Bound states of a network with five attractive vertices and one lead

The wires are EG, FI, GH, HI, HK of length 1; AB, AL, BC, KL, MN of length 2; BD, CE, EF, HJ, KM of length 3. A half-infinite lead starts at M. A continuous ψ has the energy ∫ψ′² + Σαψ(vertex)², with α = −2 at G and J; α = −1 at H, I and L; α = 0 at B, D, E, K, M and N; α = 1 at A, C and F. Count the levels λ = −κ² below the continuum, and bound them.

Bounds on λ and κ are rounded outwards (lower ones down, upper ones up), and for the supersolution κ coth κℓ is rounded down and κ/sinh κℓ up. Percentages and factors come from the printed bounds, and are rounded up.

For given vertex values, named after the vertices, the least energy is approached with ψ linear on the wires and nearly constant on the leads:

2A² + 4B²/3 + 11C²/6 + D²/3 + 5E²/3 + 7F²/3 + 7H²/3 + I² − 5J²/3 + 11K²/6 + 5M²/6 + N²/2 − AB − AL − BC − 2BD/3 − 2CE/3 − 2EF/3 − 2EG − 2FI − 2GH − 2HI − 2HJ/3 − 2HK − KL − 2KM/3 − MN
= (1/3)(D − B)² − (5/3)(J + H/5)² + (1/2)(N − M)² + (1/3)(M − K)² + 2(A − B/4 − L/4)² + (7/8)(B − 4C/7 − L/7)² + (65/42)(C − 14E/65 − 3L/65)² + (7/3)(F − E/7 − 3I/7)² + (4/7)(I − E/4 − 7H/4)² + (3/2)(K − 2H/3 − L/3)² − (61/195)(L + 3E/61 + 65H/61)² + (369/244)(E − 244G/369 − 19H/123)² − (244/369)(G + 213H/122)² + (707/305)H².

With three negative squares, there are exactly three negative levels.

Cutting every wire at its midpoint lowers all levels, and forcing ψ = 0 at a vertex's neighbours raises the lowest. Either way, each attractive vertex is left at the centre of a star, whose κ solves one equation.

vertex | cut star | pinned star
G | κ[2 tanh(κ/2)] = 2, κ ≤ 1.544 | unbound: Σ1/ℓ = 2 ≥ 2
H | κ[3 tanh(κ/2) + tanh(3κ/2)] = 1, κ ≤ 0.616 | unbound: Σ1/ℓ = 10/3 ≥ 1
I | κ[2 tanh(κ/2)] = 1, κ ≤ 1.044 | unbound: Σ1/ℓ = 2 ≥ 1
J | κ[tanh(3κ/2)] = 2, κ ≤ 2.01 | κ[coth(3κ)] = 2, κ ≥ 1.99
L | κ[2 tanh(κ)] = 1, κ ≤ 0.772 | unbound: Σ1/ℓ = 1 ≥ 1

So −4.05 ≤ λ₁ ≤ −3.96.

For given vertex values, the least energy plus κ²∫ψ² is a quadratic form. Its matrix Q has the diagonal α + κ×(leads) + Σκ coth κℓ and the off-diagonals −κ/sinh κℓ. At κ = 2.01, (κ coth κℓ, κ/sinh κℓ) is (2.083, 0.549) for ℓ = 1; (2.011, 0.073) for ℓ = 2; (2.010, 0.010) for ℓ = 3. Rounded down and applied to (1, 1, 1, 1, 1, 1, 1, 1, 1, 20, 1, 1, 1, 1), Q gives

A: 5.022×1 − 0.073×(1 + 1) = 4.876
B: 6.032×1 − 0.073×(1 + 1) − 0.010×1 = 5.876
C: 5.021×1 − 0.073×1 − 0.010×1 = 4.938
D: 2.010×1 − 0.010×1 = 2
E: 6.103×1 − 0.010×(1 + 1) − 0.549×1 = 5.534
F: 5.093×1 − 0.010×1 − 0.549×1 = 4.534
G: 2.166×1 − 0.549×(1 + 1) = 1.068
H: 7.259×1 − 0.549×(1 + 1 + 1) − 0.010×20 = 5.412
I: 3.166×1 − 0.549×(1 + 1) = 2.068
J: 0.010×20 − 0.010×1 = 0.19
K: 6.104×1 − 0.549×1 − 0.073×1 − 0.010×1 = 5.472
L: 3.022×1 − 0.073×(1 + 1) = 2.876
M: 6.031×1 − 0.010×1 − 0.073×1 = 5.948
N: 2.011×1 − 0.073×1 = 1.938

Such a positive vector with no negative row (a supersolution) makes Q positive semidefinite, so λ₁ ≥ −4.0401. In general Q has one negative pivot for each level below −κ². Take the pivots from A to N.

At κ = 2 they are 5.00, 6.00, 5.00, 2.00, 6.07, 5.07, 2.10, 7.08, 3.05, 1.0×10⁻⁵, 5.97, 3.00, 6.00, 2.00, and at 1.999 the negative one is J's −0.00099, so −4.0000 ≤ λ₁ ≤ −3.9960.
At κ = 0.908 they are 2.91, 2.80, 2.84, 0.911, 3.09, 3.17, 0.273, 0.900, 0.371, −1.14, 0.338, 0.610, 2.72, 0.924, and at 0.907 the negative ones are J's −1.1 and M's −1.0, so −0.8245 ≤ λ₂ ≤ −0.8226.
At κ = 0.402 they are 2.21, 1.60, 1.96, 0.435, 1.98, 2.50, −0.379, 5.14, 0.596, −1.54, 1.91, 0.0035, 0.349, 0.023, and at 0.401 the negative ones are G's −0.38, J's −1.5 and M's −0.37, so −0.16161 ≤ λ₃ ≤ −0.16080.

Against those upper bounds, κ² of the deepest cut stars overstates the binding energies by at most 1.2%, a factor of 2.9 and a factor of 6.8, and the supersolution, with κ set just above the numerical ground state's, overstates the first by at most 1.2%.